Closed-form bounds for 2,3-naphthoquinodimethane in the Hubbard model

The molecule is C₁₂H₁₀, with the SMILES C=C1C=C2C=CC=CC2=CC1=C. Its 12 carbons, numbered in that order, have one π orbital each, and the 13 bonds are 1–2–…–12, 2–11 and 4–9. The Hamiltonian is H = −t Σ hᵢⱼ + U Σ nᵢ↑nᵢ↓, where hᵢⱼ = Σσ (c†ᵢσ cⱼσ + h.c.) hops along a bond. Here t = 1 and U = 3, so energies are in units of t.

We bracket E₀, the lowest energy of this finite lattice model with 12 π electrons, from the bond graph and its spectrum. Working figures are rounded, while bounds come from interval arithmetic.

Bounds are rounded outwards (lower ones down, upper ones up), and working figures to the nearest. Gaps and percentages come from the printed bounds, and a percentage after “at least” is rounded down.

The graph is bipartite, with the six atoms 1, 3, 5, 7, 9 and 11 on one sublattice and six on the other, so by Lieb's theorem the ground state has spin 0. Its adjacency matrix A has no zero eigenvalues, and the eigenvalues are ±x, where y = x² solves y⁶ − 13y⁵ + 60y⁴ − 123y³ + 113y² − 38y + 1 = 0. So x = 2.3700, 1.8435, 1.3700, 1.1694, 0.8435 and 0.1694. Dropping the repulsion gives E₀ ≥ −2Σx ≥ −15.532.

Langer and Mattis's bound splits H − 9 by spin, into two copies of Tσ + 0.75Σsᵢ(nᵢσ − ½), where Tσ is one spin's hopping and sᵢ = 2nᵢ,−σ − 1 = ±1 is conserved. With s the diagonal matrix of those signs, each is at least −½tr√(A² + 0.5625 − 0.75(As + sA)). Changing sign on one sublattice reverses only the last term, so by concavity it can be dropped:
E₀ ≥ 9 − tr√(A² + 0.5625) ≈ 9 − 2(2.4858 + 1.9902 + 1.5619 + 1.3892 + 1.1287 + 0.7689) = −9.6494, and the certified bound is E₀ ≥ −9.650.

Counting closed walks avoids the eigenvalues. From tr A² = 26, Jensen's inequality gives E₀ ≥ 9 − 12√(13/6 + 0.5625) ≥ −10.825. The graph has 13 bonds, 18 two-bond paths, 23 three-bond paths, four three-armed stars and two 6-cycles, so tr A⁴ = 2×13 + 4×18 = 98 and tr A⁶ = 2×13 + 12×18 + 6×23 + 12×4 + 12×2 = 452. The Gauss rule with these moments of y = x² has nodes at the roots of 125y² − 719y + 537, 0.8822 and 4.8698, with weights 8.1346 and 3.8654. It can only overestimate √(y + 0.5625), whose fourth derivative is negative, so E₀ ≥ −9.787, which recovers 88% of the 1.175 that Jensen lost.

For upper bounds, let the two spins fill the negative levels of −A with opposite staggered potentials ±Δ. At Δ = 0.9, with ω = √(x² + Δ²), each eigenvalue ±x contributes −x²/ω to the hopping energy and Δ/ω to the total staggered moment.

x | eigenvalues | ω | x²/ω | Δ/ω
2.3700 | 2 | 2.5351 | 2.2157 | 0.3550
1.8435 | 2 | 2.0515 | 1.6566 | 0.4387
1.3700 | 2 | 1.6392 | 1.1450 | 0.5490
1.1694 | 2 | 1.4756 | 0.9267 | 0.6099
0.8435 | 2 | 1.2335 | 0.5768 | 0.7296
0.1694 | 2 | 0.9158 | 0.0313 | 0.9827

The hopping energy is −13.1042, and the moment per atom is m = 0.61082. Each atom's double occupancy is (1 − mᵢ²)/4, and uneven moments only lower the total, so this spin-density wave's repulsion is at most 9(1 − m²) ≈ 5.6421, and E₀ ≤ −7.462. A self-consistent unrestricted determinant reaches −7.553, with |n↑ − n↓| = 0.81 (1, 12), 0.64 (3, 10), 0.60 (5, 8), 0.57 (6, 7), 0.50 (2, 11) and 0.47 (4, 9) on the atoms in brackets.

The free determinant Φ can also be mixed with Σ(nᵢ↑ − ½)(nᵢ↓ − ½)Φ. Φ's bond orders pᵢⱼ = (sign A)ᵢⱼ are 0.752 (1–2), 0.515 (2–3), 0.376 (2–11), 0.656 (3–4), 0.515 (4–5), 0.446 (4–9), 0.752 (5–6) and 0.564 (6–7) up to symmetry. Before rounding, they have Σp⁴ = 2.2708 over all pairs and Σp³ = 3.1321 over bonds. By Wick's theorem the new state has norm² v = (12 + 2×2.2708)/16 = 1.0339, and lies (15.5316 + 2×3.1321)/(4v) = 5.2703 above Φ. This two-state mixture has about −6.5316 + 2.63515 − √(2.63515² + 9v), and gives E₀ ≤ −7.927.

A product of singlets puts the six-electron ground state on the hexagon {2, 3, 4, 9, 10, 11} (at most −4.4333) and the two-electron one on 5–6 and 7–8 (1.5 − √6.25 = −1.0000 each), and leaves one electron on each of atoms 1 and 12. The other five bonds average to zero, so E₀ ≤ −6.433.

With the two-state mixture, −9.650 ≤ E₀ ≤ −7.927, a gap of 22% of that state's binding energy from separate atoms. A Lanczos vector over 853,776 determinants reaches −8.687, so at least 44% of that gap is on the upper side. Redoing the closed-form constructions at other U, with Δ retuned (to 0, the free determinant, for U ≤ 1), gives:

U | E₀ ≥ | ≤ spin-density wave | ≤ two-state mixture | ≤ product of singlets | gap to the best of these
0.5 | −14.172 | −14.031 | −14.080 | −10.806 | 0.65%
1 | −13.028 | −12.531 | −12.720 | −9.724 | 2.4%
2 | −11.142 | −9.682 | −10.224 | −7.881 | 9.0%
4 | −8.454 | −5.941 | −5.742 | −5.325 | 42%
8 | −5.480 | −3.171 | 2.554 | −2.992 | 73%
16 | −3.082 | −1.614 | 18.624 | −1.552 | 91%